A strict-correlation bound on the ground state of three electrons hopping on 6 sites in a row

A finite lattice model has three spin-½ electrons, at most two per site. The sites are at A 0, B 1, C 2, D 3, E 4, F 5. The Coulomb pair energy 100/r is rounded to w = 100, 50, 33, 25, 20 at distances r = 1, 2, 3, 4, 5. A pair on one site has w = 200. A uniform field, adding 30 per unit of the first coordinate, gives the rounded site energies v = A 0, B 30, C 60, D 90, E 120, F 150. With n_i counting the particles on site i, the Hamiltonian is Ĥ = T + Σ v_i n_i + W, where W is the total repulsion and T hops with amplitude −t = −15 along the bonds AB, BC, CD, DE, EF. E₀ is its lowest eigenvalue.

Bounds are rounded outwards (lower ones down, upper ones up). Gaps come from the printed numbers.

The pair energies are
    A   B   C   D   E   F
A 200 100  50  33  25  20
B     200 100  50  33  25
C         200 100  50  33
D             200 100  50
E                 200 100
F                     200

Upper bounds. Without hopping, the best configuration (list of occupied sites) is ABD, with repulsion 100 + 33 + 50 = 183 and site energy 120, so E₀ ≤ 303. A trial vector from diagonalizing 90 states of least |S_z| gives E₀ ≤ 266.15, with ⟨n⟩ = A 1.02, B 0.62, C 0.36, D 0.33, E 0.53, F 0.14. Gaps are relative to the 36.85 that hopping gains.

Lower bounds. For any potential u, Ĥ = (T + Σ (v_i + u_i) n_i) + (W − Σ u_i n_i). The first part describes free fermions, and is at least the sum of its lowest filled levels, which are rounded down here. The second is classical, and is at least its minimum over the 50 configurations.
1. Take u = 0. The filled levels sum to −2·6.77 + 29.29 = 15.75. The classical minimum is 103, at ACF (tied with ADF). So E₀ ≥ 118.75 (gap 400%).
2. Take u = −v, which leaves bare hopping. The filled levels sum to −2·27.03 − 18.71 = −72.77. The classical minimum is 183 + 120 = 303, at ABD. So E₀ ≥ 230.23 (gap 97%).
3. Take the mean field of the trial occupations, Σ_{j≠i} w_ij ⟨n_j⟩ + 100⟨n_i⟩, rounded and shifted: u = (78, 106, 82, 63, 33, 0). The filled levels sum to 2·74.14 + 120.98 = 269.26. The classical minimum is 125 − 193 = −68, at ACE. So E₀ ≥ 201.26 (gap 176%).
4. Maximize over u, which is Kohn–Sham theory with the strictly correlated functional, and round: u = (124, 112, 81, 49, 22, 0). The filled levels sum to 2·111.36 + 118.61 = 341.33. The classical minimum is 183 − 285 = −102, at ABD (tied with ACE and ACF). So E₀ ≥ 239.33 (gap 73%).

Before u is rounded, mixtures of the free ground states and of the classical minima share one density, A 1.00, B 0.56, C 0.44, D 0.56, E 0.36, F 0.08 (uncertified). The determinant of the filled levels is itself a trial state, with energy at most 306.9, which is worse than not hopping at all. The gap of 26.82 has two sources: the trial vector lies 16.64 above step 4's sum of levels and 10.18 above its classical minimum. Eight of the vector's likeliest configurations are
configuration | repulsion W | Σu | W − Σu above its minimum | probability
ABE | 100 + 25 + 33 = 158 | 258 | 2 | 0.283
ABD | 100 + 33 + 50 = 183 | 285 | 0 | 0.232
ACE | 50 + 25 + 50 = 125 | 227 | 0 | 0.210
ACF | 50 + 20 + 33 = 103 | 205 | 0 | 0.068
ABF | 100 + 20 + 25 = 145 | 236 | 11 | 0.056
ACD | 50 + 33 + 100 = 183 | 254 | 31 | 0.053
AAD | 200 + 33 + 33 = 266 | 297 | 71 | 0.021
AAE | 200 + 25 + 25 = 250 | 270 | 82 | 0.019

Changing the hopping, with u optimized anew and each gap relative to that hopping's gain:
t | E₀ ≥, with u = 0 | E₀ ≥, best u | E₀ ≤ | gap
2 | 132.7 | 295.38 | 301.60 | 444%
5 | 131.3 | 282.62 | 295.50 | 172%
15 | 118.7 | 239.33 | 266.15 | 73%
20 | 108.5 | 217.62 | 249.10 | 58%
50 | 12.6 | 86.86 | 132.11 | 26%
200 | −664.7 | −606.96 | −552.29 | 6.4%